A Peierls distortion of the spinless t–V model on a chain with triangles, four-rings and four sites per cell at n = 1/2

Spinless fermions move on an infinite one-dimensional lattice with sites A, B, C and D in each cell. Each cell's bonds, with the far end's cell offset in brackets, are of four types:
  α: A–B, C–D
  β: A–C, B–D
  γ: A–D, B–C
  δ: A–D(1), C–B(1)
Each site has four bonds.

  H = Σ_bonds [−t T_ij + V q_i q_j],

with T_ij = c†_i c_j + h.c. and q_i = n_i − ½. Here t = 1 and V = 1. There are n = 1/2 fermions per site, or 2 per cell, and e is the ground-state energy per site. A static distortion multiplies t by 1 + u on A–C, and by 1 − u on B–D, at an elastic cost Ku² per site, with |u| ≤ 1. For which K does the minimum of Φ = e(u) + Ku² provably lie at u ≠ 0, and where?

Bounds on e, Φ and |u| are rounded outwards (lower ones down, upper ones up), and the limits on K down. Gaps come from the printed numbers.

Lower bounds come from Anderson's argument. In a symmetry-averaged state equivalent terms have equal means, so one cell of H − μ Σ q_i has the same mean as any cluster operator h with the same total coefficient for each type of term. That mean is at least the lowest level of h over all particle numbers. All sites are equivalent. At u ≠ 0 only the symmetries that keep the distortion count, so some types split. The coefficients are optimized on the sites A0 C0 A1 B1 C1 D1, and then on A0 B0 C0 D0 A1 B1 C1 D1 A2 B2 C2 D2 B3, in 7 s a point. Sites are named by position, so B1 is site B of cell 1. Upper bounds are from matrix-product states of bond dimension up to 56. The gap between the two is given relative to the energy 0.8955 that the undistorted trial state gains over uncorrelated sites, filled at random. These have energy 0.

At u = 0, with sites numbered from 1 as listed, the coefficients on six sites, at μ = 0, round to
  h = −2(T_34 + T_56)/2 − 0.45 T_12 − 0.28 T_35 − 1.27 T_46 − 2(T_36 + T_45)/2 − 2(T_16 + T_24)/2 + 2(q_3 q_4 + q_5 q_6)/2 − 0.43 q_1 q_2 + 0.63 q_3 q_5 + 1.8 q_4 q_6 + 2(q_3 q_6 + q_4 q_5)/2 + 2(q_1 q_6 + q_2 q_4)/2 + 1.25(q_1 + q_2)/2 − 0.77(q_3 + q_5)/2 − 0.48(q_4 + q_6)/2.
With 0, 1, 2, … fermions the lowest levels are about 2.00, −3.31, −3.857, −3.861, −3.859, −1.83, 2.00. The proved minimum gives e ≥ −3.8610/4 ≥ −0.9653. A separate certificate, not shown, has less rounded coefficients, and its own minimum over all particle numbers gives −0.9650.

At u = 0.5, the coefficients on six sites, at μ = −0.33, round to
  h = −2(T_34 + T_56)/2 − 0.99 T_12 − 0.51 T_35 − 2(T_36 + T_45)/2 − 0.5 T_46 − 2(T_16 + T_24)/2 + 2(q_3 q_4 + q_5 q_6)/2 − 0.45 q_1 q_2 + 1.45 q_3 q_5 + 2(q_3 q_6 + q_4 q_5)/2 + q_4 q_6 + 2(q_1 q_6 + q_2 q_4)/2 + 1.9(q_1 + q_2)/2 − 1.24(q_3 + q_5)/2 + 0.66(q_4 + q_6)/2.
The levels are about 1.34, −3.30, −3.94, −4.188, −3.88, −0.91, 2.66. The proved minimum gives e ≥ −4.1884/4 = −1.0471. A separate certificate with less rounded coefficients gives −1.0469.

The table's other lower bounds, including all those on 13 sites, come from separate certificates that are not shown. Unless stated otherwise, what follows uses the better lower bound in each row.
u | lower bound, 6 sites | lower bound, 13 sites | upper bound | gap
0 | −0.9650 | −0.9089 | −0.8955 | 1.5%
0.1 | −0.9951 | −0.9109 | – | –
0.2 | −1.0053 | −0.9168 | −0.9045 | 1.4%
0.3 | −1.0174 | −0.9264 | −0.9153 | 1.2%
0.4 | −1.0313 | −0.9396 | −0.9298 | 1.1%
0.5 | −1.0469 | −0.9561 | −0.9476 | 0.95%
0.6 | −1.0643 | −0.9756 | −0.9682 | 0.83%
0.8 | −1.1042 | −1.0223 | −1.0166 | 0.64%
1 | −1.1507 | −1.0778 | – | –

The lattice distorts if some trial state has Φ below the lower bound at u = 0:
  u = 0.2: −0.9045 is too high
  u = 0.3: (−0.9089 + 0.9153)/0.3² proves it for K < 0.071
  u = 0.4: (−0.9089 + 0.9298)/0.4² proves it for K < 0.130
  u = 0.5: (−0.9089 + 0.9476)/0.5² proves it for K < 0.154
  u = 0.6: (−0.9089 + 0.9682)/0.6² proves it for K < 0.164
  u = 0.8: (−0.9089 + 1.0166)/0.8² proves it for K < 0.168
So u ≠ 0 for every K < 0.168. The bound from six sites would reach K < 0.080. If the trial energy at u = 0 were exact, the limit would be 0.225.

A symmetry reverses u, and e is concave in u since H is linear in it. So between grid points e lies above the chords of the lower bounds. At K = 0.13 the best trial state has Φ ≤ −1.0166 + 0.13 × 0.8² ≤ −0.9334.
range of u | slope of the chord | Φ is at least | verdict
0 to 0.1 | −0.02 | −0.9097 | excluded
0.1 to 0.2 | −0.059 | −0.9116 | excluded
0.2 to 0.3 | −0.096 | −0.9147 | excluded
0.3 to 0.4 | −0.132 | −0.9188 | excluded
0.4 to 0.5 | −0.165 | −0.9236 | excluded
0.5 to 0.6 | −0.195 | −0.9288 | excluded
0.6 to 0.8 | −0.2335 | −0.9391 | possible
0.8 to 1 | −0.2775 | −0.9478 | possible
Solving for the crossings, and rounding outwards, leaves 0.66 ≤ |u| ≤ 1.

At K = 0.093, u = 0.8 gives Φ ≤ −0.9570, which leaves 0.73 ≤ |u| ≤ 1. At K = 0.3, u = 0 gives Φ ≤ −0.8955, which leaves |u| ≤ 0.36. At K = 0.8, u = 0 gives Φ ≤ −0.8955, which leaves |u| ≤ 0.16.